An electron and a repulsive charge in a disc with a magnetic field and a flux line: hypervirial bounds

In effective atomic units, H = ½(−i∇ + A)² + 1/r acts in the 2D continuum region r < 2, with ψ = 0 at r = 2. The vector potential A_φ = ½r + 0.25/r describes a uniform field B = 1 and a line of 0.25 flux quanta at the centre. States go as e^(imφ). The wave function is regular at r = 0. Use moments of the density to locate E, the second level with m = 0, and its force on the wall at r = R = 2, meaning −∂E/∂R at fixed potential. Levels are counted within that sector.

Bounds, including intermediate ones, are rounded outwards (lower ones down, upper ones up). Gaps come from the printed numbers.

Here ½(m/r + A_φ)² = 0.03125/r² + 0.125 + 0.125r², so the kinetic energy has angular momentum 1/4. With r = 2x and e = 8E, u = √r × (radial function) obeys −u″ + Qu = eu, where Q = −(3/16)/x² + 4/x + 1 + 4x². Let ∫u² dx = 1 and w = u′(1)². For g(0) = 0, the commutator with g∂ + ∂g gives ⟨Dg⟩ = g(1)w, where Dg = ½g‴ + 2(e − Q)g′ − Q′g. So
  g = x: w = 2e − 4⟨1/x⟩ − 2 − 16⟨x²⟩
  g = x²: w = 4e⟨x⟩ + (3/8)⟨1/x⟩ − 12 − 4⟨x⟩ − 24⟨x³⟩
  g = x³: w = 6e⟨x²⟩ + 15/4 − 20⟨x⟩ − 6⟨x²⟩ − 32⟨x⁴⟩
  g = x⁴: w = 8e⟨x³⟩ + (105/8)⟨x⟩ − 28⟨x²⟩ − 8⟨x³⟩ − 40⟨x⁵⟩
  g = x⁵: w = 10e⟨x⁴⟩ + (63/2)⟨x²⟩ − 36⟨x³⟩ − 10⟨x⁴⟩ − 48⟨x⁶⟩
  g = x⁶: w = 12e⟨x⁵⟩ + (495/8)⟨x³⟩ − 44⟨x⁴⟩ − 12⟨x⁵⟩ − 56⟨x⁷⟩
  g = x⁷: w = 14e⟨x⁶⟩ + (429/4)⟨x⁴⟩ − 52⟨x⁵⟩ − 14⟨x⁶⟩ − 64⟨x⁸⟩
  g = x⁸: w = 16e⟨x⁷⟩ + (1365/8)⟨x⁵⟩ − 60⟨x⁶⟩ − 16⟨x⁷⟩ − 72⟨x⁹⟩
If Dg > 0 inside and g(1) ≤ 0, the two sides have opposite signs, so no level has that e. Dg is linear in e, so checking two energies excludes all between. The windows below are placed knowing the levels, from local-energy bounds.

g = −x − 2x² − 25x³ + 197x⁴ − 400x⁵ + 324x⁶ − 93x⁷ has g(1) = 0 and
  x·Dg = e(−2x − 8x² − 150x³ + 1576x⁴ − 4000x⁵ + 3888x⁶ − 1302x⁷) + 13/4 − (271/4)x + (24749/8)x² − 17950x³ + (65839/2)x⁴ − (77721/4)x⁵ − 6932x⁶ + 20502x⁷ − 18144x⁸ + 5952x⁹.
At e = 28 that is 13/4 − (495/4)x + (22957/8)x² − 22150x³ + (154095/2)x⁴ − (525721/4)x⁵ + 101932x⁶ − 15954x⁷ − 18144x⁸ + 5952x⁹, which stays above 0.74 on 0 < x < 1, coming closest near x = 0.31.
At e = 34 that is 13/4 − (543/4)x + (22573/8)x² − 23050x³ + (173007/2)x⁴ − (621721/4)x⁵ + 125260x⁶ − 23766x⁷ − 18144x⁸ + 5952x⁹, which stays above 0.44 on 0 < x < 1, coming closest near x = 0.24.
This excludes 28 ≤ e ≤ 34.

g = −x − 7x² + 2x³ + 19x⁴ + 550x⁵ − 2186x⁶ + 3203x⁷ − 2101x⁸ + 521x⁹ has g(1) = 0 and
  x·Dg = e(−2x − 28x² + 12x³ + 152x⁴ + 5500x⁵ − 26232x⁶ + 44842x⁷ − 33616x⁸ + 9378x⁹) + 11/8 + (187/2)x + (1899/8)x² + 16797x³ − (620171/4)x⁴ + (1736567/4)x⁵ − (3996537/8)x⁶ + 187673x⁷ + 120604x⁸ − 214370x⁹ + 151272x¹⁰ − 41680x¹¹.
At e = 37 that is 11/8 + (39/2)x − (6389/8)x² + 17241x³ − (597675/4)x⁴ + (2550567/4)x⁵ − (11761209/8)x⁶ + 1846827x⁷ − 1123188x⁸ + 132616x⁹ + 151272x¹⁰ − 41680x¹¹, which stays above 1.3 on 0 < x < 1, coming closest near x = 0.
At e = 41 that is 11/8 + (23/2)x − (7285/8)x² + 17289x³ − (595243/4)x⁴ + (2638567/4)x⁵ − (12600633/8)x⁶ + 2026195x⁷ − 1257652x⁸ + 170128x⁹ + 151272x¹⁰ − 41680x¹¹, which stays above 0.54 on 0 < x < 1, coming closest near x = 0.21.
This excludes 37 ≤ e ≤ 41.

Local-energy bounds show that the second level is the only one between e = 41 and 75, with the next Δ ≈ 48.9 higher. For each degree of g, linear programs extend chains of excluded windows inwards from those two values until the steps become small, each aimed part of the way to the known level and checked exactly. On what is left, any g with g(1) = 1 puts w between the extremes of Dg.
degree | new windows | e ≥ | e ≤ | gap/Δ | w ≥ | w ≤ | seconds
4 | 0 | 41 | 75 | 0.70 | – | – | 0.04
6 | 0 | 41 | 75 | 0.70 | – | – | 0.06
8 | 0 | 41 | 75 | 0.70 | – | – | 0.08
10 | 1 | 43 | 75 | 0.65 | – | – | 0.1
12 | 19 | 46.7 | 51.3 | 0.094 | 68 | 84 | 0.6
14 | 13 | 47.8 | 50.8 | 0.061 | 72 | 83 | 0.6
16 | 27 | 47.9 | 50.6 | 0.055 | 72.7 | 81.6 | 1
The best of these give 5.98 ≤ E ≤ 6.33, and the force w/(2R³) = w/16 lies between 4.54 and 5.10.

The eigenfunction has e ≈ 50.55, ⟨1/x⟩ ≈ 3.160, ⟨x⟩ ≈ 0.4928 and ⟨x²⟩ ≈ 0.3129 (uncertified), so the first relation reads w ≈ 101.10 − 12.64 − 2.00 − 5.01 ≈ 81.5.